Ground state of 27 particles with the Yukawa repulsion exp(−0.5r)/r in a 3D harmonic trap

27 identical classical particles move in 3 dimensions, each with the energy U = ρ²/2 at distance ρ from the centre. Each of the 351 pairs adds v = exp(−0.5r)/r, with r the straight-line distance. Enclose the lowest energy E₀ over all configurations.

Bounds are rounded outwards (lower ones down, upper ones up). Gaps come from the printed bounds.

The tangent in r² at r = 2.58 gives v ≥ 0.22885 − 0.018353r² (rounded outwards). As Σ_pairs r² ≤ 27 Σρ², each particle is left with U − 0.495531ρ² ≥ 0, and E₀ ≥ 80.3.

The best of 600 numerical descents (point group C2), with its particles grouped by ρ, and with distances and energies from the unrounded positions:
particles | ρ | nearest r | ΣU | Σv within
3 | 0.74 to 0.76 | 1.29 | 0.836 | 1.216
24 | 1.97 to 2.09 | 1.39 to 1.49 | 49.088 | 34.654
Pairs between rows add 13.157. The total, verified and rounded up, gives E₀ ≤ 98.951.

Let K(x, x′) = Σ_m K_m(ρ, ρ′) P_m(cos γ), with Legendre polynomials of the angle γ at the centre. If each K_m is a positive semidefinite form in a few functions of ρ, then Σ_ij K, with i = j included, is a sum of squares. Subtracting it and sharing the one-body terms among the pairs gives E₀ ≥ 351 min [v − 2K(x, x′) + W(x) + W(x′)] with W = [U − K(x, x)]/26. With functions adapted to the trial configuration above, a semidefinite program picks K at sampled positions, and the minimum is then bounded rigorously on small cells, and far out by the growth of U. Its dual, the relaxed optimum, is a pair distribution that no configuration need have. The table gives its (uncertified) particle count and mean ρ in zones cut midway between the rows above. Gaps are relative to 27a|v′(a)| = 15.8, with a = 1.43 the median nearest distance.
functions for m = 0, 1, … | relaxed optimum | lower bound | gap | seconds
3 1 1 1 | 1.94 at 0.92, 25.06 at 1.79 | 89.26 | 61% | 3.9
4 2 2 1 1 1 | 0.68 at 0.34, 26.32 at 1.88 | 96.29 | 17% | 5.2
5 3 3 2 2 1 1 1 | 3.09 at 0.84, 23.91 at 2 | 98.543 | 2.6% | 6.3
6 4 4 3 3 2 2 1 1 1 | 3.4 at 0.81, 23.6 at 2.03 | 98.834 | 0.74% | 7.7
7 5 4 4 4 3 3 2 2 1 1 1 1 | 3.4 at 0.81, 23.6 at 2.03 | 98.864 | 0.55% | 6.4

A harmonic costs nothing on a thin shell where its own sum vanishes. On the trial's largest row, the unrounded angles give Σ_ij P_m(cos γ) = 0.0003, 0.08, 0.04, 0.17, 0.07, 0.36, 0.22, 57.69, 100.36, 20.38, 0.38, 9.87 for m = 1 to 12. Of the best kernel's gap of 0.087 (with shares from unrounded values), 14% is the trial's Σ_ij K, led by m = 4 (5%) and m = 6 (4%). Passing from sampled positions to whole cells loses 16%, and the rest is pairs above the minimum.

The number n of particles with ρ < 1.375 is 3 in the trial and 3.4 in the best kernel's relaxed optimum. Once n is fixed, pairs with two, one or no particles there can have separate minima. For n = 3 a new kernel gives 3 × 0.280608 + 72 × 0.280885 + 276 × 0.281913 ≥ 98.873. One more kernel is made for n = 0 to 2 together and one for n = 4 to 27 together (24 s in all), and each n takes the best bound from any kernel, the earlier ones included:
n | E, at least
0 | 99.082
1 | 99.026
2 | 98.937
3 | 98.873
4 | 98.879
5 | 98.917
6 to 27 | 98.959
Bounds above 98.951 rule out all but n = 2 to 5 for a ground state. In all, 98.873 ≤ E₀ ≤ 98.951, a gap of 0.49% against the tangent's 118%.